Ground-state energy of soft matter in 4 dimensions with the flat-topped repulsion exp(−(r/1.2)⁶)

Identical classical particles lie in 4 dimensions at mean density 1, with the pair energy v(r) = exp(−(r/1.2)⁶). They may coincide. Bound e₀, the infimum of the energy per particle e over all periodic configurations, with any cell and any number of particles in it.

Bounds are rounded outwards (lower ones down, upper ones up). Unless stated otherwise, gaps come from the printed bounds.

Poisson summation gives, for any smooth and rapidly falling radial h,
e = [ĥ(0) − h(0)]/2 + ½ Σ n (v − h)(r) + ½ Σ m ĥ(k),
where n is the mean number of partners at distance r, m ≥ 0 is the Bragg intensity at |k| > 0 (1 for each reciprocal vector of a lattice), and transforms use exp(−2πik·x). The first term is Cohn and Kumar's bound if h ≤ v and ĥ ≥ 0. Numerically v̂(0) = 9.238, and v̂ dips to −0.32 at k = 0.84, so h = v isn't allowed. The D₄ crystal has its first Bragg shell at 1.189, and putting that at the dip would take (1.189/0.84)⁴ = 4.0 particles per site.

The best trial crystal from a wider scan, and four of its rivals, with each pair on a site costing v(0) = 1. Both v and e use the unrounded r, and e covers all shells, with the tail bounded.
crystal | per site | first three r (n) on other sites | v(r) | e, at most
D₄ | 3 | 1.565 (72), 2.213 (72), 2.711 (288) | 0.00728, <10⁻¹², <10⁻¹² | 1.2623
A₄ | 3 | 1.522 (60), 2.152 (90), 2.636 (180) | 0.0156, <10⁻¹², <10⁻¹² | 1.467
D₄ | 4 | 1.682 (96), 2.378 (96), 2.913 (384) | 0.000512, <10⁻¹², <10⁻¹² | 1.525
A₄ | 4 | 1.636 (80), 2.313 (120), 2.833 (240) | 0.00164, <10⁻¹², <10⁻¹² | 1.566
A₄* | 4 | 1.547 (40), 1.894 (80), 2.446 (80) | 0.0102, 1.89×10⁻⁷, <10⁻¹² | 1.704

A certificate of degree 3. With x = 0.6πr² and y = πk²/0.6, the transform takes x, x², x³ times e⁻ˣ to 2 − y, 6 − 6y + y², 24 − 36y + 12y² − y³ times 0.6^(−2) e⁻ʸ. So
h = (0.999 + 0.108x + 0.159x² − 0.0426x³) e⁻ˣ has
ĥ = 0.6^(−2) (1.1466 + 0.4716y − 0.3522y² + 0.0426y³) e⁻ʸ.
Interval arithmetic proves h ≤ v and ĥ ≥ 0. It's nearly tight at r = 0 (v = 1.000, h = 0.9990), r = 1.59 (v = 0.004466, h = 0.004382) and k = 0.95 (ĥ = 0.00014). With ĥ(0) = 3.1850 it gives e₀ ≥ 1.09.

Higher degrees, verified in the same way, with the best of five widths. Gaps are relative to the upper bound. The shells (uncertified) are the first with a weight over 0.001 in the relaxed optimum, the cheapest n, m ≥ 0 that obey Poisson's formula to that degree. No configuration need have them.
degree | x/πr² | r (n) | k (m) | lower bound | gap | seconds (for that width)
3 | 0.6 | 0 (1.81), 1.588 (85.4) | 0.948 (30.4) | 1.099 | 13% | 0.04
7 | 0.6 | 0 (1.94), 1.581 (79.2), 2.54 (298) | 0.921 (26.9), 1.48 (101) | 1.1860 | 6.0% | 0.05
15 | 0.6 | 0 (1.96), 1.579 (78.3), 2.482 (228) | 0.918 (26.4), 1.443 (77.1) | 1.1974 | 5.1% | 0.08
27 | 0.6 | 0 (1.96), 1.579 (78.2), 2.48 (224) | 0.918 (26.4), 1.441 (75.8) | 1.1978 | 5.1% | 0.2
41 | 1.2 | 0 (1.96), 1.579 (78.2), 2.479 (224) | 0.918 (26.4), 1.441 (75.7) | 1.1978 | 5.1% | 0.3
So 1.1978 ≤ e₀ ≤ 1.2623.

The gap, from unrounded values, shell by shell in the best trial state:
shell | n or m | share of gap
r = 0 | 2 | under 0.1%
r = 1.565 | 72 | 6.6%
r = 2.213 | 72 | 42.6%
k = 0.904 | 24 | 4.4%
k = 1.278 | 24 | 33.0%
k = 1.565 | 96 | 5.9%
Farther shells supply 7.5%.

The last h also proves e₀ ≥ 1.6978ρ − 0.5 at every density ρ. If no two particles are closer than r₀, h ≤ v is only needed beyond it, and degree 41 gives e ≥ 1.2131 for r₀ = 0.1, e ≥ 1.2611 for r₀ = 0.2 and e ≥ 1.3504 for r₀ = 0.3. So no configuration that keeps all particles 0.3 apart can reach e₀.